Uncertainty principles compared for an inverse-square-plus-linear potential in three dimensions

(a) A particle in three dimensions has H = −∇² + V with V = r + 2/r² (ħ²/2m = 1). E₀ is its lowest energy. Find which inequalities for the kinetic energy T bound E₀, and how well.
(b) A particle in three dimensions has H = −∇² + V with V = r + 6/r² (ħ²/2m = 1). E₀ is its lowest energy with angular momentum ℓ = 2. The rest is as in (a).
(c) A particle in three dimensions has H = −∇² + V with V = r + 8/r² (ħ²/2m = 1). E₀ is its lowest energy with angular momentum ℓ = 3. The rest is as in (a).

Bounds are rounded outwards (lower ones down, upper ones up). Gaps and percentages come from the rounded numbers as printed.

(a) The ground state has no node, so work among radial states. Here ∇²ψ = ψ″ + 2ψ′/r, with weight r².

The radial field r^q has divergence (q + 2)r^(q − 1), so Cauchy–Schwarz gives 4T⟨r^(2q)⟩ ≥ (q + 2)²⟨r^(q − 1)⟩². The power means ⟨r^k⟩^(1/k) grow with k.

Hardy, q = −1. T ≥ (1/4)⟨1/r²⟩, so H ≥ U = r + 9/(4r²), and
  r²(U − 99/40) = r³ − 99r²/40 + 9/4 = (r − 33/20)²(r + 33/40) + 63/16000 ≥ 0
gives E₀ ≥ 99/40 = 2.475.

Coulomb, q = 0. With s = 1/⟨1/r⟩, T ≥ 1/s², while ⟨r⟩ ≥ s and ⟨1/r²⟩ ≥ 1/s². So ⟨H⟩ ≥ F = s + 3/s², and
  s²(F − 109/40) = s³ − 109s²/40 + 3 = (s − 9/5)²(s + 1/5) + (27/40)(s − 28/15)² ≥ 0
gives E₀ ≥ 109/40 = 2.725.

Intermediate, q = 1/2. With s = ⟨r⟩, ⟨1/√r⟩² ≥ 1/s and T ≥ 25/(16s²), while ⟨r⟩ = s and ⟨1/r²⟩ ≥ 1/s². So ⟨H⟩ ≥ F = s + 57/(16s²), and
  s²(F − 23/8) = s³ − 23s²/8 + 57/16 = (s − 2)²(s + 1/8) + (s − 7/4)² ≥ 0
gives E₀ ≥ 23/8 = 2.875.

Heisenberg, q = 1. With s = √⟨r²⟩, T ≥ 9/(4s²). But ⟨r⟩ ≤ s points the wrong way for r, so the minimum of s + 17/(4s²), about 3.061, is not shown to be a bound.

Upper bound. The mean energy of any trial state is at least E₀. The state ψ = r e^(−a²r²/2) has ⟨rⁿ⁺²⟩/⟨rⁿ⟩ = (n + 5)/(2a²) and ⟨r⟩ = 8/(3√π·a), and kinetic energy 7a²/6. So ⟨H⟩ = 7a²/6 + 8/(3√π·a) + 4a²/3, which has a minimum near a = 0.670, and a = 2/3 gives E₀ ≤ 14/27 + 4/√π + 16/27 = 10/9 + 4/√π < 3.368.

So 2.875 ≤ E₀ ≤ 3.368, a gap of 50% of the zero-point energy (0.980). Numerically (uncertified) E₀ ≈ 3.3613. On the same scale the lower bounds 2.475, 2.725 and 2.875 miss it by 90%, 65% and 50%, and the upper by 0.68%.

(b) Writing ψ = r²Yf(r), with Y a spherical harmonic, makes f a radial function in 7 dimensions, with ∇²f = f″ + 6f′/r and weight r⁶.

The radial field r^q has divergence (q + 6)r^(q − 1), so Cauchy–Schwarz gives 4T⟨r^(2q)⟩ ≥ (q + 6)²⟨r^(q − 1)⟩².

Hardy, q = −1. T ≥ (25/4)⟨1/r²⟩, so H ≥ U = r + 49/(4r²), and
  r²(U − 13/3) = r³ − 13r²/3 + 49/4 = (r − 3)²(r + 2/3) + (r − 5/2)² ≥ 0
gives E₀ ≥ 13/3 > 4.333.

Coulomb, q = 0. With s = 1/⟨1/r⟩, T ≥ 9/s², while ⟨r⟩ ≥ s and ⟨1/r²⟩ ≥ 1/s². So ⟨H⟩ ≥ F = s + 15/s², and
  s²(F − 93/20) = s³ − 93s²/20 + 15 = s(s − 3)² + (27/20)(s − 10/3)² ≥ 0
gives E₀ ≥ 93/20 = 4.65.

Intermediate, q = 1/2. With s = ⟨r⟩, ⟨1/√r⟩² ≥ 1/s and T ≥ 169/(16s²), while ⟨r⟩ = s and ⟨1/r²⟩ ≥ 1/s². So ⟨H⟩ ≥ F = s + 265/(16s²), and
  s²(F − 24/5) = s³ − 24s²/5 + 265/16 = (s − 16/5)²(s + 8/5) + 357/2000 ≥ 0
gives E₀ ≥ 24/5 = 4.8.

Heisenberg, q = 1. With s = √⟨r²⟩, T ≥ 49/(4s²). But ⟨r⟩ ≤ s points the wrong way for r, so the minimum of s + 73/(4s²), about 4.976, is not shown to be a bound.

Upper bound. The state f = r e^(−a²r²/2) has ⟨rⁿ⁺²⟩/⟨rⁿ⟩ = (n + 9)/(2a²) and ⟨r⟩ = 128/(35√π·a), and kinetic energy 39a²/14. So ⟨H⟩ = 39a²/14 + 128/(35√π·a) + 12a²/7, which has a minimum near a = 0.612, and a = 3/5 gives E₀ ≤ 351/350 + 128/(21√π) + 108/175 < 5.059.

So 4.800 ≤ E₀ ≤ 5.059, a gap of 16% of the height above the bottom of the well (1.62). Numerically (uncertified) E₀ ≈ 5.0509. On the same scale the lower bounds 4.333, 4.650 and 4.800 miss it by 44%, 25% and 15%, and the upper by 0.50%.

(c) Writing ψ = r³Yf(r), with Y a spherical harmonic, makes f a radial function in 9 dimensions, with ∇²f = f″ + 8f′/r and weight r⁸.

The radial field r^q has divergence (q + 8)r^(q − 1), so Cauchy–Schwarz gives 4T⟨r^(2q)⟩ ≥ (q + 8)²⟨r^(q − 1)⟩².

Hardy, q = −1. T ≥ (49/4)⟨1/r²⟩, so H ≥ U = r + 81/(4r²), and
  r²(U − 41/8) = r³ − 41r²/8 + 81/4 = (r − 41/12)²(r + 41/24) + 1063/3456 ≥ 0
gives E₀ ≥ 41/8 = 5.125.

Coulomb, q = 0. With s = 1/⟨1/r⟩, T ≥ 16/s², while ⟨r⟩ ≥ s and ⟨1/r²⟩ ≥ 1/s². So ⟨H⟩ ≥ F = s + 24/s², and
  s²(F − 109/20) = s³ − 109s²/20 + 24 = (s − 18/5)²(s + 2/5) + (27/20)(s − 56/15)² ≥ 0
gives E₀ ≥ 109/20 = 5.45.

Intermediate, q = 1/2. With s = ⟨r⟩, ⟨1/√r⟩² ≥ 1/s and T ≥ 289/(16s²), while ⟨r⟩ = s and ⟨1/r²⟩ ≥ 1/s². So ⟨H⟩ ≥ F = s + 417/(16s²), and
  s²(F − 28/5) = s³ − 28s²/5 + 417/16 = (s − 15/4)²(s + 137/80) + (3/16)(s − 13/4)² ≥ 0
gives E₀ ≥ 28/5 = 5.6.

Heisenberg, q = 1. With s = √⟨r²⟩, T ≥ 81/(4s²). But ⟨r⟩ ≤ s points the wrong way for r, so the minimum of s + 113/(4s²), about 5.756, is not shown to be a bound.

Upper bound. The state f = r e^(−a²r²/2) has ⟨rⁿ⁺²⟩/⟨rⁿ⟩ = (n + 11)/(2a²) and ⟨r⟩ = 256/(63√π·a), and kinetic energy 67a²/18. So ⟨H⟩ = 67a²/18 + 256/(63√π·a) + 16a²/9, which has a minimum near a = 0.593, and a = 3/5 gives E₀ ≤ 67/50 + 1280/(189√π) + 16/25 < 5.801.

So 5.600 ≤ E₀ ≤ 5.801, a gap of 10% of the height above the bottom of the well (2.01). Numerically (uncertified) E₀ ≈ 5.7944. On the same scale the lower bounds 5.125, 5.450 and 5.600 miss it by 33%, 17% and 9.7%, and the upper by 0.33%.